SU(4) electrons at fillings 1/5, 4/5 and 5/3 of the n = 1 Landau level, above a metal gate

Electrons with four degenerate flavours on the infinite plane are confined to the n = 1 Landau level, with ν particles per flux quantum. Lengths are in magnetic lengths ℓ, and energies in e²/ℓ. A metal plane at distance 0.8 gives each charge an opposite image. The pair potential is v(r) = 1/r − 1/√(r² + 2.56), with transform v̂(k) = 2π(1 − exp(−1.6k))/k. The level's form factor is F = 1 − (1/2)x, with x = k². We bound ε, the least interaction energy per particle less the uniform mean field, over all flavour states, in this projected model.

Bounds are rounded outwards: lower ones and their terms down, and upper ones (the trial states' energies) up. Gaps and percentages come from the printed numbers.

The guiding centres Rⱼ have a structure factor s = ⟨|Σⱼ exp(ik·Rⱼ)|²⟩/N ≥ 0, averaged over angles and without the mean density's peak. Write x = k² and [f] = ∫s f exp(−x/2) dx. A particle has on average aₘ = 2ν − 2(−1)ᵐ + [Lₘ] ≥ 0 partners of relative angular momentum m, with Laguerre's Lₘ(x). Swapping a pair's flavours gives −(−1)ᵐ, so the SU(4) generators' structure factor, also nonnegative, has moments [Lₘ]′ = 15/2 − (5/4)aₘ for even m and −15/2 + (3/4)aₘ for odd m. With U = (1 − (1/2)x)² v̂/(4π), ε = ε₀ + [U]/2, where ε₀ = −½∫U exp(−x/2) dx = −0.27583, rounded down. Since s ≥ 0, any W ≤ U has [W] ≤ [U], and any Y ≥ 0 has [Y] ≥ 0. A certificate is a W whose moment the constraints bound from below. Interval arithmetic proves each inequality for all x > 0.

ν = 1/5.
W = 0.14L₀ + 0.03L₁ + 0.11L₂ + 0.02L₃ = 0.3 − 0.31x + 0.17x²/2 − 0.02x³/6 ≤ U

x | 0.5 | 1 | 1.8 | 4 | 7.6 | 10 | 15
U | 0.2694 | 0.0998 | 0.0033 | 0.2398 | 1.405 | 2.514 | 5.443
W | 0.1658 | 0.0717 | −0.0020 | 0.2067 | 1.390 | 2.367 | 3.525

So [W] = 0.4 − 0.6ν + 0.14a₀ + 0.03a₁ + 0.11a₂ + 0.02a₃, and ε ≥ −0.27583 + 0.14000 = −0.13583.

ν = 4/5.
W = 0.079L₀ + 0.078L₂ + 0.005L₃ = 0.162 − 0.171x + 0.093x²/2 − 0.005x³/6 ≤ U

x | 0.5 | 1 | 2.1 | 4 | 7 | 10 | 18.5
U | 0.2694 | 0.0998 | 0.0008 | 0.2398 | 1.164 | 2.514 | 7.904
W | 0.0880 | 0.0367 | 0.0002 | 0.1687 | 0.9577 | 2.269 | 7.637

So [W] = 0.304 − 0.324ν + 0.079a₀ + 0.078a₂ + 0.005a₃, and ε ≥ −0.27583 + 0.02240 = −0.25343.

ν = 5/3. No short certificate was found that gains much.

Upper bounds come from Hartree–Fock states with full flavours and one partly filled. Uniform occupation f of a flavour gives its particles fε₀. Two crystals that converged poorly are left out.

State | ν = 1/5 | ν = 4/5 | ν = 5/3
uniform occupation | −0.0551 | −0.2206 | −0.2390
stripes | −0.0971 (period 5.1) | −0.2311 (period 5.1) | −0.2474 (period 4.9)
triangular Wigner crystal | −0.1107 | −0.2345 (of holes) | −0.2480 (of holes)
triangular crystal of 2-particle bubbles | – | – | −0.2476 (of holes)
triangular crystal of 3-particle bubbles | – | – | −0.2437 (of holes)

Optimized lower bounds follow, first from the pair constraints up to a given m, and last with one group of them left out.

Constraints | ν = 1/5 | ν = 4/5 | ν = 5/3 | Time
s ≥ 0 alone | −0.2759 | −0.2759 | −0.2759 | –
m ≤ 1 | −0.2759 | −0.2759 | −0.2759 | 0.04 s
m ≤ 3 | −0.1308 | −0.2526 | −0.2759 | 0.06 s
m ≤ 5 | −0.1208 | −0.2503 | −0.2759 | 0.06 s
m ≤ 7 | −0.1196 | −0.2502 | −0.2759 | 0.1 s
m ≤ 11 | −0.1196 | −0.2501 | −0.2759 | 0.2 s
m ≤ 15 | −0.1195 | −0.2501 | −0.2759 | 0.3 s
m ≤ 19 | −0.1194 | −0.2500 | −0.2759 | 0.3 s
m ≤ 18 without aₘ ≥ 0 | −0.2759 | −0.2759 | −0.2759 | –
m ≤ 19 without the flavour channel | −0.1194 | −0.2500 | −0.2759 | –

With gaps relative to the best trial energy:
At ν = 1/5, −0.1194 ≤ ε ≤ −0.1107 (7.9%); at maximal polarization, the pair constraints of the one partly filled flavour give ε ≥ −0.1193.
At ν = 4/5, −0.2500 ≤ ε ≤ −0.2345 (6.6%); at maximal polarization, the pair constraints of the one partly filled flavour give ε ≥ −0.2367.
At ν = 5/3, −0.2759 ≤ ε ≤ −0.2480 (11%); at maximal polarization, the pair constraints of the one partly filled flavour give ε ≥ −0.2531.

The first amplitudes at the relaxations' optima are uncertified, and 0 means under 0.0005. They're left out for ν = 5/3.

m | 0 | 1 | 2 | 3 | 4 | 5 | 6 | 7
pseudopotential Vₘ | 0.250 | 0.102 | 0.169 | 0.0629 | 0.0350 | 0.0226 | 0.0160 | 0.0120
ν = 1/5: aₘ with pair constraints | 0 | 0 | 0 | 0 | 0 | 0 | 0 | 0
in the best trial state | 0 | 0.01 | 0 | 0.17 | 0 | 0.71 | 0 | 1.39
ν = 4/5: aₘ with pair constraints | 0 | 3.07 | 0 | 0.94 | 4.30 | 0 | 0 | 4.84
in the best trial state | 0 | 3.00 | 0 | 3.04 | 0 | 3.18 | 0 | 3.35